Zero-point energy of ⁷⁴Ge³⁵Cl from local energies

The ²Π state of ⁷⁴Ge³⁵Cl, not rotating and with electron spin ignored, is modelled in cm⁻¹ on the whole line by

H = −1.392 d²/dx² + V, V = 30700y² − 700y³ + 2900y⁴, y = 1 − e⁻ˣ < 1.

Here x = 1.4(r − 2.175) for a bond length r in Å, and the reduced mass 23.739 u gives the kinetic coefficient K = 1.392. V was fitted to CCSD(T)/def2-TZVPP energies from 1.98 to 2.52 Å (rms error 1 cm⁻¹ about its unrounded minimum) and made to keep a single well outside that range; the rounded numbers define H.

Enclose the lowest eigenvalue E₀, and test the spectroscopic formulas for ⁷⁴Ge³⁵Cl against it. All claims are about this model, not about experiment.

Bounds, including any figure marked "at least", are rounded outwards (lower ones down, upper ones up). Slacks and percentages come from the printed numbers.

Expanding, V = 30700(x² − 1.023x³ + 0.712x⁴ + …). Perturbation theory then gives levels Y₀₀ + ωₑ(v + ½) − ωₑxₑ(v + ½)², with ωₑ = 2√(1.392·30700) = 413.446006, ωₑxₑ = 1.243728 and Dunham's constant Y₀₀ = 0.053119.

A Morse curve D(y − η)² has levels (2v + 1)√(KD)(1 − η) − K(v + ½)². With D = 30675 and η = 3.4×10⁻⁵, V minus that curve is about −3.546×10⁻⁵ + 2.086y + 25y² − 700y³ + 2900y⁴, which is at least −0.026 (lowest at y = −0.021). So

E₀ ≥ √(1.392·30675)·0.999966 − 1.392/4 − 0.026 ≥ 206.25.

For A = d/dx + W(y), H = K A†A + U with U = V − KW² + K(1 − y)dW/dy, so E₀ ≥ min U. A linear W repeats the Morse comparison. A term wy² in W would cancel the −700y³ at w ≈ −1.69, and keeps U bounded below for |w| < √(2900/1.392) = 45.6. Take

W = −0.5114 + 148.56y − 1.7y²,
U ≈ 206.4315 − 0.01786y − 19.23y² + 3.105y³ + 2896y⁴.

U has minima 206.4000 at y = −0.058 and 206.3991 at y = 0.057, so E₀ ≥ 206.399. That removes 69% of the Morse bound's slack. It is still 0.066 under the best upper bound below, 206.4648346. In an uncertified grid solution the discarded K⟨A†A⟩ accounts for 5.8×10⁻⁵ cm⁻¹, and the rest is the mean of U above the bound.

From above, take φ = exp(−148.18x − 148.7e⁻ˣ). Integrating by parts, 297.4⟨yⁿ⁺¹⟩ = (1.04 − n)⟨yⁿ⟩ + n⟨yⁿ⁻¹⟩, so ⟨y⟩ = 0.003497, ⟨y²⟩ = 0.00336294512, ⟨y³⟩ = 1.266×10⁻⁵ and ⟨y⁴⟩ = 3.3840×10⁻⁵. The kinetic energy is 1.392·148.18/2, and

E₀ ≤ ⟨H⟩ ≈ 103.133280 + 103.242415 − 0.008863 + 0.098136, at most 206.46497.

The local energy Hφ/φ ≈ 206.614 + 8.28y − 79.47y² − 700y³ + 2900y⁴ has variance σ² = 0.17075. Also V ≥ 30700(y − 0.0001)² − 1, which puts E₁ above 615.9. Temple's inequality, E₀ ≥ ⟨H⟩ − σ²/(E₁ − ⟨H⟩), then lowers ⟨H⟩ by 0.17075/(615.9 − 206.46497) ≈ 0.000417, to E₀ ≥ 206.46455.

Now multiply φ by a polynomial F(y). Any positive ψ gives Barta's bound E₀ ≥ min Hψ/ψ, which is the factorization with W = −ψ′/ψ; a linear program chooses F for it. Temple's bound uses the F of lowest energy (Ritz's). Each slack is the distance below 206.4648346, relative to the anharmonic shift |E₀ − ωₑ/2| = 0.258.

degree ≤ | Barta | slack | Temple | slack | Ritz (upper) | time
0 | 203.91 | 990% | 206.46455 | 0.11% | 206.46497 | 100 ms
2 | 206.20 | 103% | 206.46454 | 0.11% | 206.46496 | 400 ms
4 | 206.407 | 22% | 206.4648340 | 0.00023% | 206.4648347 | 400 ms
6 | 206.46412 | 0.28% | 206.4648345 | 3.9×10⁻⁵% | 206.4648346 | 700 ms
8 | 206.464801 | 0.013% | 206.4648345 | 3.9×10⁻⁵% | 206.4648346 | 1.2 s

Barta's certificate for degree ≤ 4 is F = 1 − 0.0086y + 0.065y² + 0.61y³ + 0.23y⁴. Its local energy dips to 206.4081 at y = −0.057 and 206.4077 at y = 0.056, while φ has an rms width of 0.058 in y. Sturm's theorem shows that neither F nor (H − 206.407)(Fφ)/φ has a root with y ≤ 1.

Barta's bound passes Temple's for φ alone at degree 8. For ⁷⁴Ge³⁵Cl the best enclosure is 206.4648345 ≤ E₀ ≤ 206.4648346 cm⁻¹. Hence ωₑ/2 = 206.723 is too high by at least 0.25, ωₑ/2 − ωₑxₑ/4 = 206.4121 is too low by at least 0.052 and ωₑ/2 − ωₑxₑ/4 + Y₀₀ = 206.465190 is too high by at least 0.00035.

Gaps and ratios use the printed bounds unless stated. Intermediate decimals and uncertified values are each rounded from full precision. The final lower bound is the table's at degree 6, and the worked certificates are lower rungs.